O(8) quantum rotors on the tetragonal lattice

Each site of the infinite tetragonal lattice (square layers directly above one another) has a unit vector n with 8 components, whose squared angular momentum L² has levels l(l + 6). A site has 4 in-plane bonds and 2 interlayer bonds.
H = ½ Σ L_i² − 40 Σ_in-plane n_i·n_j − 10 Σ_interlayer n_i·n_j.
Bound the ground-state energy per site, e.

Bounds are rounded outwards (lower ones down, upper ones up). Gaps come from the printed bounds.

Write the coupling as −90n·γn, where the matrix γ has 2/9 on in-plane bonds and 1/18 on interlayer bonds. Then −1 ≤ γ ≤ 1, and dropping L² gives e ≥ −90. Next give each bond the share |γ_ij| of its ends' kinetic energy. Its ground state is rotation invariant, and there it is |γ_ij| times the pendulum L² − 180 cos θ, with cos θ = n_i·n_j, which is tridiagonal on the zonal harmonics C_l, since cos θ C_l = ((l + 6)C_(l+1) + l C_(l−1))/(2l + 6). Its off-diagonal entries are negative, so putting any positive numbers in place of the C_l bounds it by the least ratio of a row's value to its C_l. Successive ratios C_l/C_(l−1) = 0.677, 0.607, 0.545, 0.491, 0.443, 0.402, 0.37, 0.364, 0.468, 1, 1, … give at least −121.86. The shares add up to ½ per site, so e ≥ −60.930.

Completing a square gives L_i² ≥ div F_i − F_i² for any tangent field F_i. For a matrix B = b(γ), let F_i be the part of (Bn)_i tangent to the sphere, and s = n_i·(Bn)_i. Then L_i² ≥ 7(B_ii − s) + s² − (Bn)_i², and s² − 7s ≥ −49/4. What is left of H is a quadratic form in unit vectors, which its extreme eigenvalue bounds, so
e ≥ (7/2) tr b − 49/8 − ½ max(b² + 180γ),
with the trace taken per site and the maximum over −1 ≤ γ ≤ 1. Closed walks, with steps u = 2/9 and v = 1/18, give tr γ² = 4u² + 2v² = 11/54, tr γ⁴ = 36u⁴ + 48u²v² + 6v⁴ = 185/1944 and tr γ⁶ = 400u⁶ + 1080u⁴v² + 360u²v⁴ + 20v⁶ ≈ 0.0565, while tr γ = tr γ³ = tr γ⁵ = 0.
b = 10.5 − 8.57γ has tr b = 10.5 and b² + 180γ = 110.25 + 0.03γ + 73.4449γ² ≤ 183.725, so e ≥ −61.238.
b = 13.3 − 7.99γ − 4.59γ² has tr b = 12.365 and b² + 180γ = 176.89 − 32.534γ − 58.2539γ² + 73.3482γ³ + 21.0681γ⁴ ≤ 180.519, so e ≥ −53.107.
b = 13.42 − 6.71γ − 3.71γ² − 2.55γ³ has tr b ≈ 12.66426 and b² + 180γ = 180.0964 − 0.0964γ − 54.5523γ² − 18.6538γ³ + 47.9851γ⁴ + 18.921γ⁵ + 6.5025γ⁶ ≤ 180.203, so e ≥ −51.902.
The spherical model's b = √(180 − 180γ) has tr b ≥ 12.9919 by Gauss quadrature, so e ≥ −50.654, which is the spin-wave energy less 49/8, but for rounding and the error of that quadrature.

From above, independent rotors with |ψ|² = exp(κ cos θ) have ⟨cos θ⟩ = m(κ) = I₄(κ)/I₃(κ) and energy (7/8)κm − 90m². At κ = 24, m = 0.862066 and e ≤ −48.780. If |ψ|² is the distribution of the directions of correlated Gaussian vectors, the bound is only −46.250.

The table collects the lower bounds, by the degree of b. Gaps to −48.780 are relative to the best trial state's zero-point energy, −48.780 + 90 = 41.220.
method | e ≥ | gap | seconds
single bonds | −60.930 | 29% | –
degree 1 | −61.238 | 30% | 0.006
degree 2 | −53.107 | 10% | 0.008
degree 3 | −51.902 | 7.6% | 0.01
degree 5 | −51.000 | 5.4% | 0.03
degree 8 | −50.729 | 4.7% | 0.1
square root | −50.654 | 4.5% | 0.1
So −50.654 ≤ e ≤ −48.780. Second-order perturbation theory gives −(2 × 1600 + 100)/56 ≈ −58.929, below the proved floor. Spin waves give −90 + 7/2 × 12.993 ≈ −44.52, above a trial state.
The structure factor S(k) averages to n² = 1 over the zone. For k ≠ 0, reflection positivity caps each component's susceptibility at 1/ε, with ε = 180(1 − γ(k)), and its double commutator with H is 7/8. So S(k) ≤ ½√(56/ε), whose average is at most ½√56 × 0.0857. The rest, at least 0.67, must sit at k = 0, which proves long-range order.

With N components, the coupling scaled as N(N − 1), and the better lower bound's gap relative to the size of the upper bound:
N | factor | e ≥ (bonds) | e ≥ (square root) | e ≤ | state | gap
2 | 1/28 | −2.354 | −2.112 | −2.007 | product | 5.2%
3 | 3/28 | −6.800 | −5.891 | −5.634 | product | 4.6%
5 | 5/14 | −22.06 | −18.62 | −17.88 | product | 4.1%
9 | 9/7 | −78.17 | −64.79 | −62.42 | product | 3.8%
16 | 30/7 | −258.29 | −212.12 | −204.73 | product | 3.6%
32 | 124/7 | −1061.60 | −866.86 | −848.25 | Gaussian | 2.2%